Entropy of a four-state model with anisotropic exclusions on the square lattice

Each site of the infinite square lattice is in one of the states a, b, c, d. Neighbours along x may not form the pairs bc, bd, cd or dd, and neighbours along y may not form the pairs aa, bb, bd or cc, in either order. All allowed configurations have weight 1. Bound κ = lim Z^(1/N), where Z sums these weights on a rectangle of N sites with free boundaries. The entropy per site is ln κ.

Bounds are rounded outwards (lower ones down, upper ones up), and the gaps between them come from the printed numbers.

Let λₙ and μₙ be the growth factors of Z per row on an open strip and on a cylinder, with rows of n sites along x. Building Z column by column instead uses a matrix S that is symmetric, because the weights are mirror symmetric. Rayleigh's principle for S, with half of a strip as trial vector, gives κ^(n−m) ≥ λₙ/λₘ for odd m < n, and tr Sⁿ gives κⁿ ≤ μₙ for even n (Calkin–Wilf).

Each growth factor is the top eigenvalue of a transfer matrix T. Rows equivalent under spatial symmetry form one class, as do those joined by a slash, which continue alike. Entry (i, j) sums the weights of all rows of class j that can follow one of class i. Rows that are forbidden, or that nothing can follow, are left out.

Strip of 1, on a, b, c, d: T = [0 1 1 1; 1 0 1 0; 1 1 0 1; 1 0 1 1] has the characteristic factor x³ − 2x² − 3x + 2, so λ₁ ≈ 2.8136.
Strip of 2, on aa, ab/ad, ac, bb, cc: T = [0 0 0 1 1; 0 2 1 0 1; 0 2 1 1 0; 1 0 2 0 1; 1 4 0 1 0] has the characteristic factor x⁴ − 2x³ − 11x² + 4x + 16, so λ₂ ≈ 4.1826. Closing it changes nothing, so μ₂ = λ₂.
Strip of 3, on aaa, aab/aad, aac, aba/ada, abb, aca, acc, bab/bad/dad, bac/cad, bbb, cac, ccc: T = [0 0 0 0 0 0 0 0 0 1 0 1; 0 0 0 0 1 0 1 0 0 0 0 1; 0 0 0 0 1 0 1 0 0 1 0 0; 0 0 0 0 0 0 0 4 4 0 1 1; 0 2 1 0 0 0 1 0 2 0 1 1; 0 0 0 0 0 0 0 4 4 1 1 0; 0 2 1 0 1 0 0 4 2 1 0 0; 0 0 0 2 0 1 2 0 0 0 0 1; 0 0 0 2 1 1 1 0 0 0 0 0; 1 0 2 0 0 1 2 0 0 0 1 1; 0 0 0 2 2 1 0 0 0 1 0 0; 1 4 0 2 2 0 0 4 0 1 0 0] maps (11, 16, 13, 42, 29, 40, 39, 34, 26, 31, 28, 51) to (82, 119, 99, 319, 215, 299, 293, 253, 192, 234, 213, 384), so 192/26 ≤ λ₃ ≤ 99/13. Numerically, λ₃ ≈ 7.4911.
Cylinder of 3, on aaa, aab/aad, aac, abb, acc, bbb, ccc: T = [0 0 0 0 0 1 1; 0 0 0 1 1 0 1; 0 0 0 1 1 1 0; 0 2 1 0 2 0 1; 0 2 1 2 0 1 0; 1 0 3 0 3 0 1; 1 6 0 3 0 1 0] maps (9, 11, 10, 17, 16, 21, 27) to (48, 60, 54, 91, 87, 114, 147), so 48/9 ≤ μ₃ ≤ 60/11. Numerically, μ₃ ≈ 5.4174.
Cylinder of 4, on aaaa, aaab/aaad, aaac, aabb, aacc, abab/abad/adad, abac/acad, abbb, acac, accc, bbbb, cccc: T = [0 0 0 0 0 0 0 0 0 0 1 1; 0 0 0 0 0 0 0 1 0 1 0 1; 0 0 0 0 0 0 0 1 0 1 1 0; 0 0 0 1 1 0 0 0 0 2 0 1; 0 0 0 1 1 0 0 2 0 0 1 0; 0 0 0 0 0 4 4 0 1 2 0 1; 0 0 0 0 0 4 4 1 1 1 0 0; 0 2 1 0 2 0 2 0 1 3 0 1; 0 0 0 0 0 4 4 2 1 0 1 0; 0 2 1 2 0 4 2 3 0 0 1 0; 1 0 4 0 4 0 0 0 2 4 0 1; 1 8 0 4 0 8 0 4 0 0 1 0] maps (7, 10, 8, 12, 9, 40, 35, 27, 37, 34, 30, 52) to (82, 113, 91, 141, 105, 457, 398, 307, 421, 393, 337, 593), so 337/30 ≤ μ₄ ≤ 141/12. Numerically, μ₄ ≈ 11.419.

Each eigenvalue lies between a Rayleigh quotient and the largest ratio (Tv)ᵢ/vᵢ of a positive vector (Collatz–Wielandt), and what follows uses those enclosures unrounded, or the exact values. The table takes the best m, and gives the least gap so far in ln κ over the entropy, Δ ≈ 0.59 per site. The time at n = 5 includes finding μ₅.
n | m | κ ≥ | κ ≤ | gap/Δ | time
2 | 1 | 1.4865 | 2.0452 | 54% | <0.01 s
3 | 1 | 1.6317 | – | 38% | <0.01 s
4 | 3 | 1.7628 | 1.8383 | 7.1% | <0.01 s
5 | 3 | 1.7745 | – | 6.0% | 0.02 s
6 | 5 | 1.7830 | 1.8105 | 2.6% | 0.07 s
7 | 5 | 1.7870 | – | 2.2% | 0.09 s
8 | 7 | 1.7911 | 1.8042 | 1.2% | 2 s
9 | 7 | 1.7930 | – | 1.1% | 3 s

Parity matters here: μ₃^(1/3) = 1.756 is below κ. The trial vector may also weight the states a, b, c, d along each side of the strip: (30, 1, 1, 1) lifts √(λ₃/λ₁) from 1.6317 to 1.7582, and (30, 1, 1, 1) lifts √(λ₅/λ₃) from 1.7745 to 1.7955. Strips and cylinders with rows along y give 1.774 ≤ κ ≤ 1.816 up to n = 6.

Altogether 1.7955 ≤ κ ≤ 1.8042, so 0.5852 ≤ ln κ ≤ 0.5902. With activities exp(∓0.2) for state a, μ₈ gives κ ≤ 1.6565 and κ ≤ 1.9753. By convexity, with κ ≥ 1.7955, its share ρ of the sites obeys 0.402 ≤ ρ ≤ 0.478.